A sum of squares for the XYZ model on an open chain of three sites

Each site has a spin ½ with Pauli matrices X, Y, Z, and a string is a product of these. Enclose the lowest eigenvalue E₀ of
  (a) H = −X₁X₂ − X₂X₃ + Y₁Y₂ + Y₂Y₃ + 2Z₁Z₂ + 2Z₂Z₃
  (b) H = X₁X₂ + X₂X₃ + Y₁Y₂ + Y₂Y₃ + Z₁Z₂ + Z₂Z₃
  (c) H = −X₁X₂ − X₂X₃ − 2Y₁Y₂ − 2Y₂Y₃ + 2Z₁Z₂ + 2Z₂Z₃

Bounds are rounded outwards (lower ones down, upper ones up). Unless stated otherwise, percentages come from the rounded numbers as printed.

(a) Giving each term its own lowest eigenvalue, E₀ ≥ −8. The aim is to write the energy as a constant plus squares A†A, whose means cannot be negative. H is unchanged by the site permutation (1 3). Average the ground state over the group that this generates, and write ≃ between operators that then have equal means. Then H ≃ −2X₁X₂ + 2Y₁Y₂ + 4Z₁Z₂. In A†A, two strings with real coefficients leave a cross term only if they commute, and a relative factor i reverses that. Take
  A₁ = X₂X₃ + iY₁Z₂X₃ − iZ₁Y₂X₃ − X₁X₃
    A₁†A₁ = 4 + 4Y₁Y₂ + 4Z₁Z₂ − 4X₁X₂
Let W = A₁†A₁, and compare it with the energy term by term:
operator | coefficient in W | in 2H
X₁X₂ | −4 | −4
Y₁Y₂ | 4 | 4
Z₁Z₂ | 4 | 8
1 | 4 | 0
So 2H ≃ W − 4 + 4Z₁Z₂. As ⟨W⟩ ≥ 0 and no string's mean exceeds 1 in size, E₀ ≥ (−4 − 4)/2 = −4.

For an upper bound, take the state (unnormalized, with Z = 1 on ↑):
  |↓↑↓⟩ on sites 1, 2 and 3, with ⟨X₁X₂⟩ = ⟨Y₁Y₂⟩ = ⟨X₂X₃⟩ = ⟨Y₂Y₃⟩ = 0, ⟨Z₁Z₂⟩ = ⟨Z₂Z₃⟩ = −1
This gives ⟨H⟩ = 2·(−1) + 2·(−1) = −4. The bounds meet, so E₀ = −4.

(b) Term by term, E₀ ≥ −6. Average as before. Then H ≃ 2X₁X₂ + 2Y₁Y₂ + 2Z₁Z₂. Take
  A₁ = 5Y₂Y₃ − 8iY₁X₂Z₃ + iZ₁X₂Y₃ + 5iX₁Z₂Y₃ − Z₁Z₃ + 11Y₁Y₃
    A₁†A₁ = 237 + 120Z₁Z₂ − 56X₁X₂ + 120Y₁Y₂ + 6X₁X₃ + 174X₂X₃ ≃ 237 + 120Z₁Z₂ + 118X₁X₂ + 120Y₁Y₂ + 6X₁X₃
Let W = A₁†A₁:
operator | in W | in 60H
X₁X₂ | 118 | 120
Y₁Y₂ | 120 | 120
Z₁Z₂ | 120 | 120
X₁X₃ | 6 | 0
1 | 237 | 0
So 60H ≃ W − 237 + 2X₁X₂ − 6X₁X₃. Thus E₀ ≥ (−237 − 2 − 6)/60 = −49/12 ≥ −4.0834.

For an upper bound, take the state:
  |↑↓↓⟩ − 2|↓↑↓⟩ + |↓↓↑⟩ on sites 1, 2 and 3, with ⟨X₁X₂⟩ = ⟨Y₁Y₂⟩ = ⟨Z₁Z₂⟩ = ⟨X₂X₃⟩ = ⟨Y₂Y₃⟩ = ⟨Z₂Z₃⟩ = −2/3
This gives ⟨H⟩ = −2/3 − 2/3 − 2/3 − 2/3 − 2/3 − 2/3 = −4.

Hence −4.0834 ≤ E₀ ≤ −4, a gap of 2.1% of the trial energy's depth below the spectrum's mean (at 0). Numerically (uncertified) E₀ ≈ −4.0000, so the lower bound has all of the slack.

(c) Term by term, E₀ ≥ −10. Average as before. Then H ≃ −2X₁X₂ − 4Y₁Y₂ + 4Z₁Z₂. Take
  A₁ = 2X₁ − 8X₂ + 4iY₁Z₂ + 5iY₂Z₃ + 2iZ₂Y₃
    A₁†A₁ = 113 − 32X₁X₂ − 16Z₁Z₂ − 64Y₁Y₂ + 80Z₂Z₃ − 32Y₂Y₃ + 16Y₁Y₃ + 20X₂X₃ ≃ 113 − 12X₁X₂ + 64Z₁Z₂ − 96Y₁Y₂ + 16Y₁Y₃
  A₂ = 3Z₁ + 6Z₂ − iY₁X₂ − 2iX₁Y₂ + 4iX₂Y₃
    A₂†A₂ = 66 + 40Z₁Z₂ − 30X₁X₂ + 24Y₁Y₂ − 48Y₂Y₃ − 8Y₁Y₃ ≃ 66 + 40Z₁Z₂ − 30X₁X₂ − 24Y₁Y₂ − 8Y₁Y₃
Let W = A₁†A₁ + 2A₂†A₂:
operator | in W | in 36H
X₁X₂ | −12 + 2·(−30) = −72 | −72
Y₁Y₂ | −96 + 2·(−24) = −144 | −144
Z₁Z₂ | 64 + 2·40 = 144 | 144
Y₁Y₃ | 16 + 2·(−8) = 0 | 0
1 | 113 + 2·66 = 245 | 0
So 36H ≃ W − 245. As ⟨W⟩ ≥ 0, E₀ ≥ −245/36 ≥ −6.8056.

For an upper bound, start from the uniform mixture with Z₁Z₂ = −1, Y₁Y₂ = 1. With c = cos θ and s = sin θ, U = exp(iθG/2) has U†PU = cP + i·sPG if P anticommutes with G. Apply U in turn for
  G = Y₁X₂Z₃, c₁ = 4/5, s₁ = 3/5
  G = Z₁X₂Y₃, c₂ = 21/29, s₂ = −20/29
  G = Y₁Z₂X₃, c₃ = 40/41, s₃ = 9/41
Only products of the fixed strings have nonzero means in the starting state, so ⟨X₁X₂⟩ = c₁c₂ = 84/145, ⟨X₂X₃⟩ = −s₁s₂c₃ + c₁s₃ = 84/145, ⟨Y₁Y₂⟩ = c₁c₃ + s₁s₂s₃ = 20/29, ⟨Y₂Y₃⟩ = −s₂ = 20/29, ⟨Z₁Z₂⟩ = −c₂c₃ = −840/1189, ⟨Z₂Z₃⟩ = −s₁c₃ + c₁s₂s₃ = −840/1189. This gives ⟨H⟩ = −84/145 − 84/145 − 2·(20/29) − 2·(20/29) + 2·(−840/1189) + 2·(−840/1189) ≤ −6.7431.

Hence −6.8056 ≤ E₀ ≤ −6.7431, a gap of 0.93% of the trial energy's depth below the spectrum's mean (at 0). Numerically E₀ ≈ −6.7446, so the lower bound has 98% of the slack. Of the unrounded lower bound's slack in the ground state, in shares rounded to add up, the squares in turn hold 53%, 47%.